Bounds on the charge gap of an acyclic C₁₁H₁₃ radical in the Hubbard model

The molecule is C₁₁H₁₃, with the SMILES [CH2]C=C(C=C)C=CC=CC=C. Its 11 carbons, numbered in that order, have one π orbital each, and the 10 bonds are 1–2–3–4–5, 6–7–8–9–10–11 and 3–6. The Hamiltonian is H = −t Σ hᵢⱼ + U Σ nᵢ↑nᵢ↓, where hᵢⱼ = Σσ (c†ᵢσ cⱼσ + h.c.) hops along a bond. Here t = 1 and U = 3, so energies are in units of t.

E(N) is the lowest energy of this finite lattice model with N π electrons and any spin. We bound Δ = E(12) + E(10) − 2E(11), the model's ionization energy less its electron affinity.

Bounds are rounded outwards (lower ones down, upper ones up). Differences and percentages come from the printed numbers.

The Hückel levels are ±2.0529, ±1.7321, ±1.2086, ±1, ±0.5700 and 0, so 11 free electrons leave an open shell, with one in the orbital at 0. Atom by atom, the frontier orbital is (0.41, 0, −0.41, 0, 0.41, 0, 0.41, 0, −0.41, 0, 0.41) at 0. The graph is bipartite, so particle–hole symmetry gives E(12) = E(10) + 3.

energy | N = 10 | N = 11 | N = 12 | second difference
free electrons | −13.1272 | −13.1272 | −13.1272 | 0.0000
least interaction energy | 0 | 0 | 3 | 3
best determinant found (upper bounds) | −6.758 | −5.958 | −3.758 | 1.400
Lanczos vector (upper bounds) | −8.121 | −7.068 | −5.121 | 0.894

The Lanczos vectors have spins 0, 1/2 and 0. To prove Δ > 0, lower bounds on E(10) and E(12) must add up to more than 2×(−7.068) = −14.136. For each N we minimize ⟨H⟩ over moments for which ⟨A†B⟩ is a positive semidefinite matrix and ⟨A†(Σnᵢ − N)⟩ = 0, averaging over the symmetry (1↔5, 2↔4), and verify the dual solution in interval arithmetic. For N = 11 every multiplet has a member with total Sᶻ = ½, so that is fixed too. Rung 0 draws A and B from 1, cᵢσ, nᵢ, nᵢ↑nᵢ↓, cᵢ↑cᵢ↓ and the spins Sᵢ, and each later rung adds a family, all together with adjoints, spin-rotated images and i ↔ j.

rung | added | most moments | seconds | E(10) ≥ | E(11) ≥ | E(12) ≥ | Δ ≥ | Δ ≤
0 | – | 328 | 0.5 | −13.128 | −13.128 | −10.128 | −9.120 | 13.014
1 | nᵢ↓cᵢ↑ on the 11 atoms | 443 | 0.6 | −8.937 | −7.754 | −5.937 | −0.738 | 2.266
2 | Sᶻᵢcⱼ↑ + S⁻ᵢcⱼ↓ on the 10 bonds | 813 | 2.3 | −8.513 | −7.369 | −5.513 | 0.110 | 1.496
3 | Sᶻᵢcₖ↑ + S⁻ᵢcₖ↓ on the 10 pairs i, k two bonds apart | 1378 | 7.9 | −8.382 | −7.263 | −5.382 | 0.372 | 1.284
4 | c†ᵢσ cⱼσ′ and cᵢσ cⱼσ′ on the 10 bonds | 1836 | 14 | −8.375 | −7.252 | −5.375 | 0.386 | 1.262
5 | c†ⱼ↓cᵢ↑cᵢ↓ on the 10 bonds | 2527 | 31 | −8.319 | −7.228 | −5.319 | 0.498 | 1.214
6 | nᵢcⱼ↑ on the 10 bonds | 3398 | 75 | −8.255 | −7.187 | −5.255 | 0.626 | 1.132

Rung 2 is the first to prove Δ > 0. By the last, 11 electrons are favoured over both 10 and 12 for every chemical potential between −7.068 + 8.255 = 1.187 and −5.255 + 7.068 = 1.813. Rung 3 shows that the determinants' 1.400 is too high. The last brackets on the three energies are 0.134, 0.119 and 0.134 wide, which makes that on Δ 0.506 wide, or 57% of the trial states' |Δ|.

Rung 5 gives these bounds when it is told less about the sector.

rung 5 with | E(10) ≥ | E(11) ≥ | E(12) ≥ | Δ ≥ | Δ ≤
no condition on Sᶻ | −8.319 | −7.280 | −5.319 | 0.498 | 1.318
only ⟨Σnᵢ⟩ = N | −8.319 | −7.280 | −5.319 | 0.498 | 1.318

These are some of the last rung's uncertified moments, with the symmetry-averaged trial states' in brackets.

moment | N = 10 | N = 11 | N = 12
⟨n₁⟩ | 0.924 (0.916) | 1.000 (1.000) | 1.076 (1.084)
⟨n₂⟩ | 0.937 (0.939) | 1.000 (1.000) | 1.063 (1.061)
⟨n₃⟩ | 0.850 (0.835) | 1.000 (1.000) | 1.150 (1.165)
⟨n₆⟩ | 0.898 (0.907) | 1.000 (1.000) | 1.101 (1.093)
⟨n₇⟩ | 0.868 (0.850) | 1.000 (1.000) | 1.132 (1.150)
⟨n₈⟩ | 0.908 (0.922) | 1.000 (1.000) | 1.092 (1.078)
⟨n₉⟩ | 0.884 (0.885) | 1.000 (1.000) | 1.116 (1.115)
Σ⟨nᵢ↑nᵢ↓⟩ | 1.053 (1.119) | 1.316 (1.360) | 2.053 (2.119)

For other values of U rung 5 gives:

U | E(10) | E(11) | E(12) | Δ ≥ | trial Δ | Δ ≤
1 | [−11.083, −11.056] | [−10.677, −10.647] | [−10.083, −10.056] | 0.128 | 0.182 | 0.242
2 | [−9.507, −9.404] | [−8.731, −8.633] | [−7.507, −7.404] | 0.252 | 0.458 | 0.654
4 | [−7.422, −7.141] | [−6.076, −5.885] | [−3.422, −3.141] | 0.926 | 1.488 | 1.870
8 | [−5.430, −4.998] | [−3.522, −3.364] | [2.570, 3.002] | 3.868 | 4.732 | 5.048
16 | [−4.076, −3.594] | [−1.832, −1.753] | [11.924, 12.406] | 11.354 | 12.318 | 12.476